Lower bounds from smaller clusters, for charges (+3, −1, −1, −1) of masses (10, 2, 1, 1) in a plane

Four point charges move in a continuous plane, with H = Σ pᵢ²/2mᵢ + Σᵢ<ⱼ qᵢqⱼ/rᵢⱼ and ħ = 1. Particles 1 to 4 have charges +3, −1, −1, −1 and masses 10, 2, 1, 1. E is the bottom of the spectrum, at zero total momentum, with identical particles symmetric in space. Labels such as 12 name groups of particles. Bound E by splitting H.

Bounds are rounded outwards (lower ones down, upper ones up). Gaps, and percentages of them, come from the printed numbers.

If H is split into pieces, E is at least the sum of their ground energies. An attraction −g/r with kinetic energy νk²/2, where the momentum k is conjugate to the separation, has the ground energy −2g²/ν. An isolated pair has ν = 1/mᵢ + 1/mⱼ:
attracting pairs | g | ν | energy alone
12 | 3 | 0.6 | −30
13, 14 | 3 | 1.1 | −16.36

Drop the repulsions (23, 24, 34) and divide each particle's kinetic energy equally among its attractions. Rounded down, the pairs get ν₁₂ = 8/15; ν₁₃ = ν₁₄ = 31/30, so E ≥ −2[9/(8/15) + 2 × 9/(31/30)] ≥ −68.59. Better, particle 1 gives all to 12. Then ν₁₂ = 0.6; ν₁₃ = ν₁₄ = 1, and E ≥ −2[9/0.6 + 2 × 9/1] = −66.00.

At zero total momentum p₁ can be eliminated, and any combination Σcₙpₙ with cⱼ − cᵢ = 1 (and c₁ = 0) is conjugate to the separation of i and j. A semidefinite program picks
k₁₂ = p₂ + 0.11p₃ + 0.11p₄, ν₁₂ = 0.594
k₁₃ = 0.03p₂ + p₃ + 0.04p₄, ν₁₃ = 1.085
k₁₄ = 0.03p₂ + 0.04p₃ + p₄, ν₁₄ = 1.085
To three decimals, Σνk² is 0.596p₂² + 1.094p₃² + 1.094p₄² + 0.198p₂·p₃ + 0.198p₂·p₄ + 0.188p₃·p₄, and twice the kinetic energy is 0.6p₂² + 1.1p₃² + 1.1p₄² + 0.2p₂·p₃ + 0.2p₂·p₄ + 0.2p₃·p₄. Unrounded, the latter minus the former is positive semidefinite. So E ≥ −2[9/0.594 + 2 × 9/1.085] ≥ −63.49.

A triple can also keep part of a repulsion. Each takes a positive part of the kinetic form, which fixes its three ν (rounded here, with their shares of the isolated values; the rest of each is spent in triples that lack that pair). Its energy is at least inf (hφ)/φ for its Hamiltonian h and any φ > 0 (Barta). Here log φ is a polynomial of 255 terms in compactified distances, and Bernstein expansions verify the infimum. With optimized shares:
123 (and likewise 124): potential −1.5/r₁₂ − 1.65/r₁₃ + 1/r₂₃, with ν₁₂ = 0.3000 (50%), ν₁₃ = 0.5555 (51%), ν₂₃ = 0.6764 (45%). Its pair 12 alone would have −15.00, and the triple is above −17.696.
134: potential −1.35/r₁₃ − 1.35/r₁₄ + 1/r₃₄, with ν₁₃ = 0.5443 (49%), ν₁₄ = 0.5443 (49%), ν₃₄ = 0.8796 (44%). Its pair 13 alone would have −6.697, and the triple is above −8.645.
So E ≥ −2 × 17.696 − 8.645 ≥ −44.04.

From above, 200 correlated Gaussians give E ≤ −43.41, in ball arithmetic. Relative to that energy:
pieces | E ≥ | gap | seconds
pairs, equal shares | −68.59 | 58% | –
pairs, tuned shares | −66.00 | 52% | –
pairs, mixed momenta | −63.49 | 46% | 0.02
triples | −44.04 | 1.5% | 54
Thus −44.04 ≤ E ≤ −43.41, from the row for triples. Triples close 97% of the gap that pairs leave.

The rest is uncertified. The triples' own trial energies add up to −43.78, so up to about 41% of their gap comes from bounding them, and the rest from the splitting. With the repulsions dropped, the best triples would give about −63.0. In the Gaussian state the repulsion is 11.6 (23, 24) and 3.92 (34), or 77% of the pairs' gap of 20.08. Each triple's mean in that state exceeds its bound. The last column is the loss, relative to |E|, of the best splitting without that triple and its copies.
triple | mean | excess, over all copies | loss without it
123 (×2) | −17.477 | 0.438 | 31%
134 | −8.457 | 0.188 | 9.8%

The relaxations' optimal ⟨1/r⟩, beside the Gaussian state's:
pairs | coupling | pairs' optimum | triples' optimum | Gaussians
12 | −3 | 20.2 | 19 | 18.8
13, 14 | −3 | 11.1 | 7.7 | 7.66
23, 24 | +1 | dropped | 5.6 | 5.82
34 | +1 | dropped | 3.7 | 3.92